Diamagnetism and the Landau bound combined

A particle in the plane has H = Π² + V, where Π = p − A and ħ = 2m = 1. The field curl A is B = 8r² − 1, and V = r²/2 + r. Enclose its lowest energy E₀ over all angular momenta.

Bounds are rounded outwards (lower ones down, upper ones up). Gaps and percentages come from the rounded numbers as printed.

As [Π₁, Π₂] = iB, Π² − B is a square. By the diamagnetic inequality also Π² ≥ div W − W² for any radial field W, with div W = W′ + W/r. Mixing them in shares θ and 1 − θ gives H ≥ U = V + θB + (1 − θ)(div W − W²).

θ = 1 has U = 17r²/2 + r − 1, and so E₀ ≥ −1.

θ = 0 with W = 2r/3 + 1/3 has
  U = r²/2 + r + (−4r²/9 − 4r/9 + 11/9 + 1/(3r)) = r²/18 + 5r/9 + 11/9 + 1/(3r)
  r(U − 2) = r³/18 + 5r²/9 − 7r/9 + 1/3 = (49/108)(r − 6/7)² + r³/18 + 11r²/108 ≥ 0
so E₀ ≥ 2.

θ = 1/3 with W = 13r/6 + 1/6 has
  U = r²/2 + r + (1/3)(8r² − 1) + (2/3)(−169r²/36 − 13r/18 + 155/36 + 1/(6r)) = r²/27 + 14r/27 + 137/54 + 1/(9r)
  r(U − 107/36) = r³/27 + 14r²/27 − 47r/108 + 1/9 = (r − 1/2)²(r/27 + 4/9) + r²/9 ≥ 0
so E₀ ≥ 107/36 > 2.97.

Upper bound. Take A azimuthal, of size 2r³ − r/2. Radial states see the potential 4r⁶ − 2r⁴ + 3r²/4 + r. The state ψ = e^(−a²r²/2) has ⟨rⁿ⁺²⟩/⟨rⁿ⟩ = (n + 2)/(2a²) and ⟨r⟩ = √π/(2a), and kinetic energy a². So ⟨H⟩ = a² + 24/a⁶ − 4/a⁴ + 3/(4a²) + √π/(2a), which has a minimum near a = 1.67, and a = 5/3 gives E₀ ≤ 25/9 + 17496/15625 − 324/625 + 27/100 + 3√π/10 < 4.19.

So 2.97 ≤ E₀ ≤ 4.19, a gap of 38% of ⟨Π²⟩ (3.25). Numerically (uncertified) E₀ ≈ 4.010. On the same scale the lower bounds −1.00, 2.00 and 2.97 miss it by 154%, 62% and 32%, and the upper by 5.5%.